Li₃He¹⁰⁺ as a rhombus, lowest π state: a lower bound from the local energy, built term by term

An electron moves around these fixed nuclei, with positions (x, y, z) in bohr:
  1: charge 2 at (4.22, 0, 0)
  2: charge 3 at (−2.74, 0, 0)
  3: charge 3 at (0.74, 2, 0)
  4: charge 3 at (0.74, −2, 0)
E is the lowest level that is odd in z. In atomic units, without the constant repulsion between the nuclei, H = −∇²/2 + V, where V is the sum over the nuclei of −(charge)/(distance from the nucleus). The lowest such state is χ = z times a positive function, as it has no nodes beyond those that its symmetry forces. Since ∇²χ = 0, ∇²(χf) = χΔf, where Δf = ∇²f + 2∇χ·∇f/χ.
A variational calculation with many Gaussians gives E ≈ −3.205 (computed). The task is to prove a lower bound without a basis set.

Terms that are alike share a coefficient, and are written as sums:
  Σ is over all the nuclei
  Σ_A is over nucleus 1
  Σ_B is over nucleus 2
  Σ_C is over nuclei 3 and 4
  Σ_K is over the pairs (1, 3) and (1, 4), 4.0 apart
  Σ_L is over the pairs (2, 3) and (2, 4), 4.0 apart
  Σ_M is over the pair (3, 4), 4.0 apart
  Σ_U is over the triple (2, 3, 4)
Inside a sum, a, b and d are the electron's distances from the first, second and third nucleus. So |∇a| = 1 and Δa = 4/a, and c = ∇a·∇b is the cosine of the angle between the directions to the two nuclei. Also r² = x² + y² + z².

The local energy of φ = χ exp(−S) is
  W = Hφ/φ = V + ΔS/2 − |∇S|²/2.
For any state ψ of this symmetry, integration by parts gives ⟨ψ|H − W|ψ⟩ = ∫|∇ψ − ψ∇φ/φ|²/2 ≥ 0, so E ≥ inf W (Barta's inequality). Here S must be finite inside the region. It may have cusps, but no kink across a surface, which would add a delta function to W. W is concave in the coefficients of S, so optimizing them is a convex problem with one constraint for each configuration, and only a few constraints are active. Adding a multiple of f to S changes W at the rate Δf/2 − ∇S·∇f. It can raise the best bound by at most its coefficient times the sum of these rates, weighted by the active constraints' Lagrange multipliers. Limits are for ε → 0⁺. Where W diverges, the constraint is that its leading coefficient is not negative, and the rates are those of that coefficient. The rates use the printed coefficients. Multipliers and optimized values are only computed. The multipliers add up to 1, apart from those where W diverges, and negligible ones are left out. “Proved” means that W ≥ the bound was verified for all configurations by interval arithmetic on boxes, with 1/r as a coordinate far away, and with each pole bounded through its coefficient. Proved bounds are rounded down, and the gaps and their percentages come from the bounds and E as printed.

Start with S = α Σ_A(a) + β Σ_B(a) + γ Σ_C(a), a product of orbitals on all the nuclei. W's poles at the nuclei must not be negative, so α ≥ 1, β ≥ 3/2 and γ ≥ 3/2. But far away all the ∇a are parallel, so |∇S|² tends to at least 121/4, and the best bound is only −121/8. S needs each cusp only near its own nucleus.

Each new term comes from a scan of simple ones, with additive constants sized from the variational calculation. Every candidate in turn is added, with all the coefficients roughly optimized, and one is picked by how close its bound comes to the computed E, with a penalty for a long formula. The other candidates shown are sampled afterwards, favouring those that gain, but leaving out any that beat it or nearly tie. Pairs of the candidates shown are tried too, though some may be skipped. A pair is kept only if it looks clearly better than those tried that include the term picked and have no tiny coefficient. The search also tries dropping a term that it added earlier, or changing any additive constant in it. These tries are reported only when they are adopted.

Round 1. About 310 candidates are tried for a term δf, including these:
  f = Σ_A(√(5 + a²)), Δf = Σ_A(5/√(5 + a²) − a²/((5 + a²)√(5 + a²))).
  f = Σ_L(ln(5 + (a − b)²)), Δf = Σ_L(8(a − b)/(a(5 + (a − b)²)) − 8(a − b)/(b(5 + (a − b)²)) + 4(1 − c)/(5 + (a − b)²) + 8(a − b)²(c − 1)/(5 + (a − b)²)²).
  f = Σ_L(a/(a + b)), Δf = Σ_L(4/(a(a + b)) − 2(3 + c)/(a + b)² − 4a/(b(a + b)²) + 4a(1 + c)/(a + b)³).
  f = z²/√(5 + r²), Δf = −9z²/((5 + r²)√(5 + r²)) + 3r²z²/((5 + r²)²√(5 + r²)) + 6/√(5 + r²).
  f = Σ_M((a − b)⁴), Δf = Σ_M(16(a − b)³/a − 16(a − b)³/b + 24(1 − c)(a − b)²).
  f = ln(Σ(exp(−0.8a))), for which, with m for the sum, ∇m = Σ((−0.8 exp(−0.8a))∇a), Δm = Σ((0.64 − 3.2/a) exp(−0.8a)) and Δf = Δm/m − |∇m|²/m².
With all the coefficients optimized again:
  f | best δ | bound
  Σ_A(√(5 + a²)) | −0.32 | −13.41
  Σ_L(ln(5 + (a − b)²)) | −2.2 | −5.57
  Σ_L(a/(a + b)) | no gain (meaning under about 1% of what is left to gain)
  z²/√(5 + r²) | no gain
  Σ_M((a − b)⁴) | −0.0087 | −5.23
  ln(Σ(exp(−0.8a))) | −2.0 | −3.31
Keep ln(Σ(exp(−0.8a))), so that S = α Σ_A(a) + β Σ_B(a) + γ Σ_C(a) + δ ln(Σ(exp(−0.8a))).
With δ = −1.98, γ = 0.2, β = 0.046 and α = −0.03, E ≥ −3.315 is proved, which leaves a gap of 0.11 to the computed E.
At the optimum, the active constraints are:
  (1) (0.2, 0, 1.4), 2.5 from nuclei 3 and 4: multiplier 0.77
  (2) (1.31, 2.74, 0), 0.93 from nucleus 3: multiplier 0.22
  (3) (−3, 0, 0), 0.26 from nucleus 2: multiplier 0.01

Round 2. About 300 candidates are tried for a term ηf, including these:
  f = Σ_M(ab/(a + b)), Δf = Σ_M(4a/(b(a + b)) + 4b/(a(a + b)) + 2c/(a + b) − 2a(3 + c)/(a + b)² − 2b(3 + c)/(a + b)² + 4ab(1 + c)/(a + b)³).
  f = Σ_K(a/(2 + b)), Δf = Σ_K(4/(a(2 + b)) − 4a/(b(2 + b)²) − 2c/(2 + b)² + 2a/(2 + b)³).
  f = Σ_M((a − b)²), Δf = Σ_M(20 − 8a/b − 8b/a − 4c).
  f = Σ_M(ln(2 + ab)), Δf = Σ_M(4a/(b(2 + ab)) + 4b/(a(2 + ab)) + 2c/(2 + ab) − a²/(2 + ab)² − b²/(2 + ab)² − 2abc/(2 + ab)²).
  f = ln(Σ(exp(−1.5a))), for which, with m for the sum, ∇m = Σ((−1.5 exp(−1.5a))∇a), Δm = Σ((2.25 − 6/a) exp(−1.5a)) and Δf = Δm/m − |∇m|²/m².
  f = ln(5 Σ_A(exp(−1.2a)) + Σ_B(exp(−1.2a)) + Σ_C(exp(−1.2a))).
With all the coefficients optimized again:
  f | rates at (1), (2), (3) | weighted sum | best η | bound
  Σ_M(ab/(a + b)) | −0.034, 0.062, −0.65 | −0.019 | −0.19 | −3.311
  Σ_K(a/(2 + b)) | −0.016, 0.20, −0.059 | 0.031 | 0.19 | −3.308
  Σ_M((a − b)²) | 2.6, −12, 0.89 | −0.63 | −0.0092 | −3.310
  Σ_M(ln(2 + ab)) | 0.014, −0.24, −0.57 | −0.048 | −0.084 | −3.309
  ln(Σ(exp(−1.5a))) | 0.50, −0.35, −8.6 | 0.22 | 0.047 | −3.306
  ln(5 Σ_A(exp(−1.2a)) + Σ_B(exp(−1.2a)) + Σ_C(exp(−1.2a))) | 0.31, −0.14, −6.8 | 0.14 | 0.35 | −3.283
Keep ln(5 Σ_A(exp(−1.2a)) + Σ_B(exp(−1.2a)) + Σ_C(exp(−1.2a))), so that S = α Σ_A(a) + β Σ_B(a) + γ Σ_C(a) + δ ln(Σ(exp(−0.8a))) + η ln(5 Σ_A(exp(−1.2a)) + Σ_B(exp(−1.2a)) + Σ_C(exp(−1.2a))).
With η = 0.35, δ = −2.55, γ = 0.16, β = 0.04 and α = −0.02, E ≥ −3.285 is proved, which leaves a gap of 0.080.
At the optimum, the active constraints are:
  (1) (0.53, 1.43, 1.34), 1.5 from nucleus 3: multiplier 0.8
  (2) (1.05, 2.75, 0.02), 0.81 from nucleus 3: multiplier 0.1
  (3) (1.6, 0, 1.2), 2.5 from nuclei 3 and 4: multiplier 0.09
  (4) (−3, 0, 0), 0.26 from nucleus 2: multiplier 0.01

Round 3. About 300 candidates are tried for a term ζf, including these:
  f = Σ_C(a²/(2 + a)), Δf = Σ_C(10/(2 + a) − 8a/(2 + a)² + 2a²/(2 + a)³).
  f = ln(Σ_A(exp(−2a)) + 30 Σ_B(exp(−2a)) + Σ_C(exp(−2a))).
  f = Σ_C(a²/(5 + a)), Δf = Σ_C(10/(5 + a) − 8a/(5 + a)² + 2a²/(5 + a)³).
  f = Σ_L((a − b)³), Δf = Σ_L(−12a²/b + 48a + 12b²/a − 48b − 12ac + 12bc).
  f = ln(Σ_A(exp(−2a)) + 0.1 Σ_B(exp(−2a)) + Σ_C(exp(−2a))).
With all the coefficients optimized again:
  f | rates at (1), (2), (3), (4) | weighted sum | best ζ | bound
  Σ_C(a²/(2 + a)) | 0.21, −0.79, 0.42, −2.1 | 0.11 | 0.16 | −3.273
  ln(Σ_A(exp(−2a)) + 30 Σ_B(exp(−2a)) + Σ_C(exp(−2a))) | 0.52, −1.1, 1.1, −12 | 0.29 | 0.056 | −3.281
  Σ_C(a²/(5 + a)) | 0.19, −0.72, 0.35, −1.6 | 0.096 | 0.34 | −3.263
  Σ_L((a − b)³) | 14, −74, 1.6, 660 | 11 | 0.00062 | −3.280
  ln(Σ_A(exp(−2a)) + 0.1 Σ_B(exp(−2a)) + Σ_C(exp(−2a))) | −0.077, −1.1, 0.92, −11 | −0.20 | −0.012 | −3.282
Keep Σ_C(a²/(5 + a)), so that S = α Σ_A(a) + β Σ_B(a) + γ Σ_C(a) + δ ln(Σ(exp(−0.8a))) + η ln(5 Σ_A(exp(−1.2a)) + Σ_B(exp(−1.2a)) + Σ_C(exp(−1.2a))) + ζ Σ_C(a²/(5 + a)).
With ζ = 0.34, η = 0.3, δ = −2.595, γ = −0.009, β = −0.032 and α = −0.09, E ≥ −3.264 is proved, which leaves a gap of 0.059.
At the optimum, the active constraints are:
  (1) (0.39, 1.08, 1.55), 1.8 from nucleus 3: multiplier 0.61
  (2) (1.44, 0, 1.43), 2.6 from nuclei 3 and 4: multiplier 0.31
  (3) (−3.4, 0, 0), 0.66 from nucleus 2: multiplier 0.06
  (4) (0.8, 2.3, 0), 0.31 from nucleus 3: multiplier 0.02
  (5) (0.74 + ε, 2, 0), on nucleus 3: εW → 2γ − 1.43δ − 2.27η − 3 (to three digits), multiplier 0.052

Round 4. About 290 candidates are tried for a term κf, including these:
  f = ln(Σ_A(exp(−1.5a)) + 10 Σ_B(exp(−1.5a)) + Σ_C(exp(−1.5a))).
  f = Σ_M((a − b)²).
  f = ln(Σ_A(exp(−3a)) + 30 Σ_B(exp(−3a)) + Σ_C(exp(−3a))).
  f = Σ_K(a/(0.5 + b)), Δf = Σ_K(4/(a(0.5 + b)) − 4a/(b(0.5 + b)²) − 2c/(0.5 + b)² + 2a/(0.5 + b)³).
  f = x/(5 + r²), Δf = 8r²x/(5 + r²)³ − 14x/(5 + r²)².
  f = Σ_L((a − b)⁴), Δf = Σ_L(16(a − b)³/a − 16(a − b)³/b + 24(1 − c)(a − b)²).
With all the coefficients optimized again:
  f | rates at (1), (2), (3), (4), (5) | weighted sum | best κ | bound
  ln(Σ_A(exp(−1.5a)) + 10 Σ_B(exp(−1.5a)) + Σ_C(exp(−1.5a))) | 0.60, 0.67, −1.5, −6.7, −2.9 | 0.20 | 0.094 | −3.249
  Σ_M((a − b)²) | 2.4, 2.4, 0.76, −48, −16 | 0.46 | 0.0060 | −3.260
  ln(Σ_A(exp(−3a)) + 30 Σ_B(exp(−3a)) + Σ_C(exp(−3a))) | 1.1, 2.7, −3.1, −14, −6.0 | 0.73 | 0.0083 | −3.260
  Σ_K(a/(0.5 + b)) | 0.30, 0.51, 0.17, −23, −32 | −1.8 | −0.0062 | −3.260
  x/(5 + r²) | 0.0044, −0.063, 0.0041, −0.0054, 0 | −0.017 | −0.29 | −3.260
  Σ_L((a − b)⁴) | 42, 28, −1100, −1300, −520 | −85 | −0.00027 | −3.248
Keep Σ_L((a − b)⁴), so that S = α Σ_A(a) + β Σ_B(a) + γ Σ_C(a) + δ ln(Σ(exp(−0.8a))) + η ln(5 Σ_A(exp(−1.2a)) + Σ_B(exp(−1.2a)) + Σ_C(exp(−1.2a))) + ζ Σ_C(a²/(5 + a)) + κ Σ_L((a − b)⁴).
With κ = −0.00027, ζ = 0.6, η = 0.12, δ = −2.252, γ = −0.04, β = −0.13 and α = −0.23, E ≥ −3.25 is proved, which leaves a gap of 0.045.
At the optimum, the active constraints are:
  (1) (1.2, 0.9, 1.5), 1.9 from nucleus 3: multiplier 0.72
  (2) (−0.3, 2.4, 0), 1.1 from nucleus 3: multiplier 0.23
  (3) (−0.2, 0, 0.7), 2.3 from nuclei 3 and 4: multiplier 0.03
  (4) (−3.5, 0, 0), 0.76 from nucleus 2: multiplier 0.02
  (5) (0.74 + ε, 2, 0), on nucleus 3: εW → 2γ − 1.43δ − 2.27η − 517κ − 3 (to three digits), multiplier 0.071

Round 5. About 290 candidates are tried for a term νf, including these:
  f = Σ_L(ab/(2 + a + b)), Δf = Σ_L(4a/(b(2 + a + b)) + 4b/(a(2 + a + b)) + 2c/(2 + a + b) − 2a(3 + c)/(2 + a + b)² − 2b(3 + c)/(2 + a + b)² + 4ab(1 + c)/(2 + a + b)³).
  f = Σ_U(abd/(a + b + d)²).
  f = Σ_U(ln(a + b + d)).
  f = Σ_L(ab/(5 + a + b)), Δf = Σ_L(4a/(b(5 + a + b)) + 4b/(a(5 + a + b)) + 2c/(5 + a + b) − 2a(3 + c)/(5 + a + b)² − 2b(3 + c)/(5 + a + b)² + 4ab(1 + c)/(5 + a + b)³).
  f = Σ_K((a − b)⁴), Δf = Σ_K(16(a − b)³/a − 16(a − b)³/b + 24(1 − c)(a − b)²).
With all the coefficients optimized again:
  f | rates at (1), (2), (3), (4), (5) | weighted sum | best ν | bound
  Σ_L(ab/(2 + a + b)) | −0.169, 0.141, 0.468, 0.519, 1.33 | 0.030 | 0.090 | −3.246
  Σ_U(abd/(a + b + d)²) | −0.040, 0.0059, 0.010, 0.075, 0.50 | 0.0099 | 0.13 | −3.247
  Σ_U(ln(a + b + d)) | −0.057, 0.0045, 0.27, −0.25, 0.25 | −0.019 | −0.16 | −3.246
  Σ_L(ab/(5 + a + b)) | −0.123, 0.138, 0.415, 0.403, 0.891 | 0.027 | 0.11 | −3.246
  Σ_K((a − b)⁴) | 38, −370, 23, −59, −520 | −95 | −0.00019 | −3.238
Keep Σ_K((a − b)⁴), so that S = α Σ_A(a) + β Σ_B(a) + γ Σ_C(a) + δ ln(Σ(exp(−0.8a))) + η ln(5 Σ_A(exp(−1.2a)) + Σ_B(exp(−1.2a)) + Σ_C(exp(−1.2a))) + ζ Σ_C(a²/(5 + a)) + κ Σ_L((a − b)⁴) + ν Σ_K((a − b)⁴).
With ν = −0.0002, κ = −0.00044, ζ = 0.69, η = 0.14, δ = −2.19, γ = −0.068, β = −0.138 and α = −0.229, E ≥ −3.24 is proved, which leaves a gap of 0.035.

In all, S = −0.229 Σ_A(a) − 0.138 Σ_B(a) − 0.068 Σ_C(a) − 2.19 ln(Σ(exp(−0.8a))) + 0.14 ln(5 Σ_A(exp(−1.2a)) + Σ_B(exp(−1.2a)) + Σ_C(exp(−1.2a))) + 0.69 Σ_C(a²/(5 + a)) − 0.00044 Σ_L((a − b)⁴) − 0.0002 Σ_K((a − b)⁴)
gives E ≥ −3.24. The gap is 1.1% of the binding energy, −E.